When does the tail 1/r⁶ + 2/r⁸ + 5/r¹⁰ outside a hard core first bind in the s wave? Pointwise and averaged bounds

Take H = −∇² − g v(r) (ħ = 1, mass ½) in the continuum in three dimensions, with v(r) = 1/r⁶ + 2/r⁸ + 5/r¹⁰ outside a hard core at r = 1, where the wavefunction vanishes. Bound states with ℓ = 0 appear at g = g₁, g₂, …. Write the radial function at zero energy as f/r, and bound g₁ by iterating from f₀ = 1 − 1/r². Compare the start 1 − 1/r⁴, and the case of ℓ = 1.

Bounds are rounded outwards (lower ones down, upper ones up), and Temple's parameter ρ is rounded down. Errors and gaps come from the printed numbers.

Let h = Gf be the bounded solution of −h″ = v f with h(1) = 0. G has a positive kernel and eigenvalues 1/gⱼ, so g₁ lies between the extremes of f/Gf for any positive f (Collatz–Wielandt). Put fₙ₊₁ = Gfₙ.

v f₀ = 1/r⁶ + 1/r⁸ + 3/r¹⁰ − 5/r¹²
f₁ = 647/9240 − 1/(20r⁴) − 1/(42r⁶) − 1/(24r⁸) + 1/(22r¹⁰)
f₀/f₁ has an interior minimum just above 8.45 at r ≈ 1.1, and has its maximum 1/(647/9240) = 9240/647 ≈ 14.281 at r = ∞. Then f₂, f₃ and f₄ are found in the same way, but not written out.

G is symmetric, so aᵢ₊ⱼ = ∫₁^∞ v fᵢ fⱼ dr depends only on i + j, and each aₖ/aₖ₊₁ is a Rayleigh quotient above g₁.
a₀ = 1/5 + 2/9 − 8/11 + 5/13 = 512/6435 ≈ 0.07956488
a₁ ≈ 0.00847972403, a₀/a₁ = 870485/92773 ≈ 9.382956
a₂ ≈ 0.000912827666, a₁/a₂ ≈ 9.289513
a₃ ≈ 0.0000984459489, a₂/a₃ ≈ 9.272374
a₄ ≈ 0.0000106211387, a₃/a₄ ≈ 9.268870

Temple's inequality needs a number ρ ≤ g₂. Here Tr G = ∫₁^∞ r v (1 − 1/r) dr = 421/2520 ≈ 0.16706, so g₁ ≤ a₁/a₂ ≤ 9.29 gives g₂ ≥ 1/(421/2520 − 1/9.29) ≥ 16.8. With ρ = 16.8, g₁ ≥ (ρaₖ₊₁ − aₖ)/(ρaₖ₊₂ − aₖ₊₁) if the numerator is positive, and k = 0 gives about 0.0628945/0.00685578. The row for fₙ gives the extremes of fₙ₋₁/fₙ, and then Temple's lower and Rayleigh's upper bound from the unrounded moments up to a₂ₙ, each pair with its relative gap.

iterate | least ratio | greatest | gap/g₁ | Temple | Rayleigh | gap/g₁
f₁ | 8.45 | 14.29 | 63% | 9.173 | 9.290 | 1.3%
f₂ | 9.01 | 9.75 | 8.0% | 9.2645 | 9.26887 | 0.047%
f₃ | 9.197 | 9.350 | 1.7% | 9.26775 | 9.267956 | 0.0022%
f₄ | 9.250 | 9.285 | 0.38% | 9.2679019 | 9.2679118 | 0.00011%

A validated node count gives 9.26790945 < g₁ < 9.26790946, and g₂ ≈ 41.86. Measured from the middle of that interval, the last step divided the least ratio's error by 4.0 and Rayleigh's by 20. Knowing g₂ ≥ 41.8 would raise Temple's bound at f₂ to 9.267870, and cut its error from 0.037% to 0.00043%.

Starting instead from f₀ = 1 − 1/r⁴:
v f₀ = 1/r⁶ + 2/r⁸ + 4/r¹⁰ − 2/r¹² − 5/r¹⁴
f₁ = 4637/45045 − 1/(20r⁴) − 1/(21r⁶) − 1/(18r⁸) + 1/(55r¹⁰) + 5/(156r¹²)
f₀/f₁ has an interior minimum just above 9.09 at r ≈ 1.3, and has its maximum, from the slopes, 4/(16384/45045) = 45045/4096 ≈ 10.997 at r = 1.
v f₁ = 4637/(45045r⁶) + 9274/(45045r⁸) + 83731/(180180r¹⁰) − 31/(210r¹²) − 101/(252r¹⁴) − 1147/(3465r¹⁶) − 5389/(25740r¹⁸) + 133/(858r²⁰) + 25/(156r²²)
f₂ = 10062673/908107200 − 4637/(900900r⁴) − 4637/(945945r⁶) − 83731/(12972960r⁸) + 31/(23100r¹⁰) + 101/(39312r¹²) + 1147/(727650r¹⁴) + 317/(411840r¹⁶) − 7/(15444r¹⁸) − 5/(13104r²⁰)
f₁/f₂ has an interior minimum just above 9.248 at r ≈ 1.3, and has its maximum, from the slopes, (16384/45045)/(22016/567567) = 2016/215 ≈ 9.3767 at r = 1.
a₀ = 1/5 + 2/7 + 1/3 − 4/11 − 9/13 + 2/15 + 5/17 = 9728/51051 ≈ 0.1905545
a₁ ≈ 0.020548298, a₀/a₁ ≈ 9.273495
a₂ ≈ 0.0022170052, a₁/a₂ ≈ 9.268493
So a₁/a₂ gives g₁ ≤ 9.26850, an error of 0.0064% instead of 0.24%, and f₁/f₂ lies between 9.248 and 9.38, a gap of 1.4% instead of 8.0%.

For ℓ = 1, the radial function is f/r², −h″ + 2h′/r = v f with h(1) = 0, and aᵢ₊ⱼ = ∫₁^∞ v fᵢ fⱼ dr/r². From f₀ = 1 − 1/r²:
v f₀ = 1/r⁶ + 1/r⁸ + 3/r¹⁰ − 5/r¹²
f₁ = 10781/216216 − 1/(28r⁴) − 1/(54r⁶) − 3/(88r⁸) + 1/(26r¹⁰)
f₀/f₁ has an interior minimum just above 12.31 at r ≈ 1.2, and has its maximum 1/(10781/216216) = 216216/10781 ≈ 20.055 at r = ∞. Then f₂ is found in the same way, but not written out.
a₀ = 1/7 + 2/11 − 8/13 + 1/3 = 128/3003 ≈ 0.04262404
a₁ ≈ 0.0032740841, a₀/a₁ ≈ 13.01862
a₂ ≈ 0.00025261702, a₁/a₂ ≈ 12.96066
a₃ ≈ 0.000019507727, a₂/a₃ ≈ 12.94959
a₄ ≈ 1.5067200×10⁻⁶, a₃/a₄ ≈ 12.94715
Tr G = 2155/16632 ≈ 0.12957 and g₁ ≤ a₁/a₂ ≤ 12.97 allow ρ = 19. Temple's quotient at f₂ is about 0.000118030/(9.11995×10⁻⁶), so the moments give 12.9419 ≤ g₁ ≤ 12.94715, while f₁/f₂ lies between 12.77 and 13.62. These gaps are 0.041% and 6.6% of the node count's g₁ ≈ 12.946.